Temple's inequality for a quadratic-plus-sextic potential in four dimensions

(a) A particle in four dimensions has H = −∇² + V with V = r⁶/5 + 4r² (ħ²/2m = 1). E₀ is its lowest energy with angular momentum ℓ = 1. Enclose E₀ from the mean and variance of H in simple states, with a proved bound on the next level.
(b) As in (a), with V = r⁶ + 4r².

Bounds are rounded outwards (lower ones down, upper ones up), and energy variances are rounded up. Gaps and percentages come from the rounded numbers as printed.

(a) Writing ψ = rYf(r), with Y a spherical harmonic, makes f a radial function in 6 dimensions, with ∇²f = f″ + 5f′/r and weight r⁵.

Let E₁ be the next level in this sector. The harmonic potential V₀ = 25r²/4 has levels eₙ = (5/2)(4n + 6). Since
  V − V₀ + 16/5 = r⁶/5 − 9r²/4 + 16/5 = (r² − 2)²(r²/5 + 4/5) + 3r²/20 ≥ 0
min–max gives E₁ ≥ 25 − 16/5 = 109/5.

If E₁ ≥ ρ, then (H − E₀)(H − ρ) ≥ 0, so a state of mean energy η < ρ and variance σ² gives Temple's bounds η − σ²/(ρ − η) ≤ E₀ ≤ η. Take ρ = 109/5.

For f = φ = e^(−5r²/4), (H − 15)f = (r⁶/5 − 9r²/4)φ. Averaging over the normalized φ², ⟨rⁿ⁺²⟩/⟨rⁿ⟩ = (n + 6)/5, so ⟨r²⟩ = 6/5, ⟨r⁴⟩ = 48/25, ⟨r⁶⟩ = 96/25, ⟨r⁸⟩ = 1152/125 and ⟨r¹²⟩ = 258048/3125. Then
  (f, (H − 15)f) = ⟨r⁶/5 − 9r²/4⟩ = 96/125 − 27/10 = −483/250
  ‖(H − 15)f‖² = ⟨r¹²/25 − 9r⁸/10 + 81r⁴/16⟩ = 258048/78125 − 5184/625 + 243/25 = 369423/78125
so η = 15 − 483/250 = 3267/250 and σ² = 369423/78125 − (483/250)² < 0.996. Thus E₀ ≥ 3267/250 − 0.996/(109/5 − 3267/250) > 12.9539.

For f = (1 + r²/2)φ with φ = e^(−3r²/2), (H − 13)f = (r⁸/10 + r⁶/5 − 5r⁴/2 + 7r²/2 − 1)φ. Averaging over the normalized φ², ⟨rⁿ⁺²⟩/⟨rⁿ⟩ = (n + 6)/6, so ⟨r²⟩ = 1, ⟨r⁴⟩ = 4/3, ⟨r⁶⟩ = 20/9, ⟨r⁸⟩ = 40/9, ⟨r¹⁰⟩ = 280/27, ⟨r¹²⟩ = 2240/81, ⟨r¹⁴⟩ = 2240/27 and ⟨r¹⁶⟩ = 22400/81. Then
  ‖f‖² = ⟨r⁴/4 + r² + 1⟩ = 1/3 + 1 + 1 = 7/3
  (f, (H − 13)f) = ⟨r¹⁰/20 + r⁸/5 − 21r⁶/20 − 3r⁴/4 + 3r² − 1⟩ = 14/27 + 8/9 − 7/3 − 1 + 3 − 1 = 2/27
  ‖(H − 13)f‖² = ⟨r¹⁶/100 + r¹⁴/25 − 23r¹²/50 − 3r¹⁰/10 + 149r⁸/20 − 179r⁶/10 + 69r⁴/4 − 7r² + 1⟩ = 224/81 + 448/135 − 5152/405 − 28/9 + 298/9 − 358/9 + 23 − 7 + 1 = 79/135
so η = 13 + (2/27)/(7/3) = 821/63 and σ² = (79/135)/(7/3) − (2/63)² < 0.25. Thus E₀ ≥ 821/63 − 0.25/(109/5 − 821/63) > 13.0032.

So 13.0032 ≤ E₀ ≤ 13.0318, a gap of 0.22% of the height above the bottom of the well. Numerically (uncertified) E₀ ≈ 13.02489. On the same scale the lower bounds 12.9539 and 13.0032 miss it by 0.55% and 0.17%, and the upper bounds 13.0680 and 13.0318 by 0.33% and 0.053%. Weinstein's η − σ, which is first order in σ, gives only E₀ ≥ 12.5317 for the last state.

(b) The harmonic potential V₀ = 9r² has levels eₙ = 3(4n + 6). Since
  V − V₀ + 22/5 = r⁶ − 5r² + 22/5 = r²(r² − 3/2)² + 3(r² − 29/24)² + 19/960 ≥ 0
min–max gives E₁ ≥ 30 − 22/5 = 128/5.

Take ρ = 128/5.

For f = φ = e^(−5r²/3), (H − 20)f = (r⁶ − 64r²/9)φ. Averaging over the normalized φ², ⟨rⁿ⁺²⟩/⟨rⁿ⟩ = 3(n + 6)/20, so ⟨r²⟩ = 9/10, ⟨r⁴⟩ = 27/25, ⟨r⁶⟩ = 81/50, ⟨r⁸⟩ = 729/250 and ⟨r¹²⟩ = 45927/3125. Then
  (f, (H − 20)f) = ⟨r⁶ − 64r²/9⟩ = 81/50 − 32/5 = −239/50
  ‖(H − 20)f‖² = ⟨r¹² − 128r⁸/9 + 4096r⁴/81⟩ = 45927/3125 − 5184/125 + 4096/75 = 260981/9375
so η = 20 − 239/50 = 761/50 and σ² = 260981/9375 − (239/50)² < 4.99. Thus E₀ ≥ 761/50 − 4.99/(128/5 − 761/50) > 14.739.

For f = (1 + 2r²/3)φ with φ = e^(−2r²), (H − 15)f = (2r⁸/3 + r⁶ − 8r⁴ + 14r²/3 + 1)φ. Averaging over the normalized φ², ⟨rⁿ⁺²⟩/⟨rⁿ⟩ = (n + 6)/8, so ⟨r²⟩ = 3/4, ⟨r⁴⟩ = 3/4, ⟨r⁶⟩ = 15/16, ⟨r⁸⟩ = 45/32, ⟨r¹⁰⟩ = 315/128, ⟨r¹²⟩ = 315/64, ⟨r¹⁴⟩ = 2835/256 and ⟨r¹⁶⟩ = 14175/512. Then
  ‖f‖² = ⟨4r⁴/9 + 4r²/3 + 1⟩ = 1/3 + 1 + 1 = 7/3
  (f, (H − 15)f) = ⟨4r¹⁰/9 + 4r⁸/3 − 13r⁶/3 − 44r⁴/9 + 16r²/3 + 1⟩ = 35/32 + 15/8 − 65/16 − 11/3 + 4 + 1 = 23/96
  ‖(H − 15)f‖² = ⟨4r¹⁶/9 + 4r¹⁴/3 − 29r¹²/3 − 88r¹⁰/9 + 224r⁸/3 − 218r⁶/3 + 52r⁴/9 + 28r²/3 + 1⟩ = 1575/128 + 945/64 − 3045/64 − 385/16 + 105 − 545/8 + 13/3 + 7 + 1 = 1781/384
so η = 15 + (23/96)/(7/3) = 3383/224 and σ² = (1781/384)/(7/3) − (23/224)² < 1.98. Thus E₀ ≥ 3383/224 − 1.98/(128/5 − 3383/224) > 14.914.

So 14.914 ≤ E₀ ≤ 15.103, a gap of 1.3% of the height above the bottom of the well. Numerically (uncertified) E₀ ≈ 15.0349. On the same scale the lower bounds 14.739 and 14.914 miss it by 2.0% and 0.80%, and the upper bounds 15.220 and 15.103 by 1.2% and 0.45%. Weinstein's η − σ, which is first order in σ, gives only E₀ ≥ 13.695 for the last state.